Weighted clusters for the spin-1/2 ring-exchange model on the anisotropic J₁–J₂ square lattice, J = (1, 0.5, 0.3), K = 0.1

Spins 1/2 sit on the infinite anisotropic J₁–J₂ square lattice (chains coupled by rungs and diagonals). Its 2D cell has one site (A), and A(1,0) is A shifted by (1,0) cells. Each cell's four bonds form three symmetry classes:
class 1, J₁ = 1: A–A(1,0) (making chains)
class 2, J₂ = 0.5: A–A(0,1) (making chains)
class 3, J₃ = 0.3: A–A(1,1), A–A(1,−1) (second neighbours, making separate nets)
H = Σ J Sᵢ·Sⱼ + K Σ R counts each bond once, with K = 0.1 and ħ = 1. Each cell has a term R on the ring A–A(1,−1)–A(2,0)–A(1,1). It is the cyclic permutation of the four spins plus its inverse. Bound the ground-state energy per site, e.

Bounds are rounded outwards (lower ones down, upper ones up). Unless stated otherwise, gaps and percentages come from the printed numbers.

Let c₁, c₂, c₃ be the means of ⟨S·S⟩ over each class and r that of ⟨R⟩ over the rings. Then e = c₁ + 0.5 c₂ + 0.6 c₃ + 0.1 r. One bond has S·S = −3/4, 1/4 at total spin 0, 1, with levels −0.75, 0.25 in class 1; −0.375, 0.125 in class 2; −0.225, 0.075 in class 3. R lies between −2 and 2. Term by term, e ≥ −0.75 − 0.375 − 2 × 0.225 − 0.2 = −1.7750.

Any state bounds e from above. These repeat a unit along the given cell vectors, perhaps with commuting or disjoint gates on top, so that interval arithmetic can evaluate them on the infinite lattice.
optimized unit | repeated by | e ≤
two unentangled spins | (2,0) (0,1) | −0.275 + 10⁻⁶
one 10-site cluster | (2,2) (2,−3) | −0.4108
one 16-site cluster joined by three 4-site gates | (4,0) (0,4) | −0.4379

For Anderson's cluster bound, spread one cell's total couplings, 1 for c₁, 0.5 for c₂, 0.6 for c₃ and 0.1 for r, over the matching terms in a cluster, to make an operator W. Averaged over its symmetry copies, ⟨W⟩ = e in the ground state, so e ≥ λ for its lowest eigenvalue λ. The weights can be tuned, and other terms added with weights that cancel over equivalent places, since neither changes that average. These are six of 46 clusters tried with tuned weights, each the best trade-off of bound and simplicity in its size range, except V, picked as a weaker contrast:
I, a tetrahedron with three of its twelve neighbours: A, A(−1,0), A(0,1), A(−1,1), A(−2,0), A(−2,1), A(−1,−1)
II, a triangle with six of its twelve neighbours: A, A(−1,0), A(0,1), A(−1,1), A(0,−1), A(1,0), A(−1,−1), A(1,1), A(−2,0)
III, A with its eight neighbours and two further sites: A, A(0,1), A(0,−1), A(1,0), A(−1,0), A(2,0), A(−2,0), A(1,1), A(1,−1), A(−1,1), A(−1,−1)
IV, A with its eight neighbours and four further sites: A, A(0,1), A(0,−1), A(1,0), A(−1,0), A(0,2), A(0,−2), A(2,0), A(−2,0), A(1,1), A(1,−1), A(−1,1), A(−1,−1)
V, a class-3 square with seven of its 17 neighbours and two further sites: A, A(1,1), A(2,0), A(1,−1), A(1,0), A(−1,0), A(3,0), A(−2,0), A(4,0), A(−1,1), A(−1,−1), A(3,1), A(3,−1)
VI, a class-2 bond with its ten neighbours and four further sites: A, A(0,1), A(0,−1), A(0,2), A(1,0), A(−1,0), A(1,1), A(−1,1), A(1,−1), A(−1,−1), A(1,2), A(−1,2), A(2,0), A(−2,0), A(2,1), A(−2,1)

The table has certified lower bounds on e, with the number of free weights in brackets. The gap is from a row's best bound to the best trial state's energy, relative to 0.4629, that state's depth below the infinite-temperature energy 0.025.
cluster | sites | bonds by class | equal weights | tuned weights | added pair terms | added four-site terms | gap | seconds
I | 7 | 4+4+6 | −0.6754 | −0.5995 (5) | −0.5995 (6) | −0.5975 (17) | 34% | 0.1
II | 9 | 6+5+9 | −0.6273 | −0.5536 (18) | −0.5462 (27) | not run | 23% | 0.5
III | 11 | 8+6+12 | −0.5908 | −0.5178 (6) | −0.5134 (10) | −0.5025 (72) | 14% | 6
IV | 13 | 8+8+16 | −0.5931 | −0.5111 (9) | −0.5065 (16) | not run | 15% | 3
V | 13 | 6+6+12 | −0.6235 | −0.5743 (6) | −0.5593 (15) | not run | 26% | 3
VI | 16 | 12+11+20 | −0.5617 | −0.4957 (11) | −0.4914 (22) | not run | 12% | 34
On VI, tuned weights close 53% of the gap from −0.5617 and added pair terms 3.5%. The 11 sites of III beat the 13 of V by 0.0568.

Number the sites of VI from 1 to 16. Each row's terms share its weight evenly.
for | terms | equal weight | mean in a ground state of that W | tuned weight
c₁ | 1–5, 1–6, 2–7, 2–8 | 1/3 | −0.296 | 0.717
c₁ | 3–9, 3–10, 4–11, 4–12 | 1/3 | −0.455 | 0.026
c₁ | 5–13, 6–14, 7–15, 8–16 | 1/3 | −0.542 | 0.257
c₂ | 1–2 | 1/22 | −0.016 | 0.063
c₂ | 1–3, 2–4 | 1/11 | 0.183 | 0.089
c₂ | 5–7, 6–8 | 1/11 | −0.101 | 0.132
c₂ | 5–9, 6–10, 7–11, 8–12 | 2/11 | 0.166 | 0.132
c₂ | 13–15, 14–16 | 1/11 | −0.057 | 0.084
c₃ | 1–7, 1–8, 2–5, 2–6 | 0.12 | −0.044 | 0.249
c₃ | 1–9, 1–10, 2–11, 2–12 | 0.12 | −0.319 | 0.156
c₃ | 3–5, 3–6, 4–7, 4–8 | 0.12 | −0.174 | 0.099
c₃ | 5–15, 6–16, 7–13, 8–14 | 0.12 | 0.033 | 0.134
c₃ | 9–13, 10–14, 11–15, 12–16 | 0.12 | −0.330 | −0.038
r | 6–3–5–2, 8–1–7–4 | 1/30 | −0.392 | 0.041
r | 1–9–13–7, 2–5–15–11, 14–10–1–8, 16–6–2–12 | 1/15 | −0.740 | 0.059
Equal weights let c₁ be −0.542 on 5–13 but −0.296 on the equivalent 1–5. Tuning gives these two terms the weights 0.064 and 0.18, and both means become −0.402 in a mixture of the tuned W's lowest states. For total Sᶻ = 0, 1, 2, 3, 4, W's lowest levels are −0.4957, −0.4956, −0.4956, −0.4902, −0.4834, and no other sector goes below the least of them. With these rounded weights, interval Cholesky factorization proves W ≥ −0.4957, so e ≥ −0.4957.

That optimum still tells apart operators that the lattice makes equivalent. Added terms equalize the sets (a), (b) and (c) in turn, each the best of up to four tried, using five of the eleven further free weights.
set | added terms | mean just before its turn | weight
(a) | S·S on 5–16, 6–15, 7–14, 8–13 | −0.124 | 0.025
(a) | S·S on 9–14, 10–13, 11–16, 12–15 | −0.315 | −0.025
(b) | S·S on 1–11, 1–12, 2–9, 2–10 | −0.079 | −0.005
(b) | S·S on 3–7, 3–8, 4–5, 4–6 | −0.058 | 0.017
(b) | S·S on 9–15, 10–16, 11–13, 12–14 | −0.190 | −0.012
(c) | S·S on 1–13, 1–14, 2–15, 2–16 | 0.188 | −0.056
(c) | S·S on 5–6, 7–8 | 0.195 | 0.044
(c) | S·S on 9–10, 11–12 | 0.225 | 0.012
The 15 earlier weights are now 0.734, 0.032, 0.234, 0.084, 0.144, 0.133, 0.081, 0.058, 0.245, 0.215, 0.117, 0.092, −0.069, 0.041, 0.059. With this rounding, W ≥ −0.4926, so e ≥ −0.4926, a gain of 0.0031. With unrounded weights, the three steps bring 61%, 25% and 14% of the gain. The table's −0.4914 comes from a separate certificate, with all 22 free weights tuned to seven decimals.

The best lower bound is the table's entry for VI with added pair terms, whose certificate isn't printed. So −0.4914 ≤ e ≤ −0.4379, which is 0.1629 to 0.2164 below the unentangled state's −0.275. Diagonalizing 18 sites with periods (4,−1) (2,4) gives an uncertified −0.4814.
uncertified mean | optimum of cluster VI | best trial state | difference × coefficient in e
c₁ | −0.3973 | −0.4124 | −0.0151
c₂ | 0.0920 | 0.1366 | 0.0223
c₃ | −0.1531 | −0.1497 | 0.0020
r | −0.4815 | −0.0406 | 0.0441
The last column adds up to 0.0533, which differs from cluster VI's gap of 0.0535 owing to rounding.

Retuning cluster IV, without added terms, at other values of K gives these bounds, beside its uncertified means:
K | e ≥ | c₁ | c₂ | c₃ | r
−0.5 | −1.3364 | −0.35 | −0.31 | 0.24 | 1.95
−0.3 | −0.9498 | −0.37 | −0.31 | 0.24 | 1.90
−0.1 | −0.5886 | −0.42 | −0.25 | 0.19 | 1.61
0.3 | −0.6814 | −0.27 | −0.004 | −0.15 | −1.07
0.5 | −0.9129 | −0.20 | −0.03 | −0.15 | −1.22
0.9 | −1.4337 | −0.10 | −0.03 | −0.15 | −1.36
Used as a trial state at another K, the original ground state has energy e + (r)(K − 0.1), which can't be below that row's bound. Since e ≤ −0.4379, K = 0.5 gives r ≥ (−0.9129 + 0.4379)/0.4 ≥ −1.188 and K = −0.1 gives r ≤ (−0.5886 + 0.4379)/(−0.2) ≤ 0.754.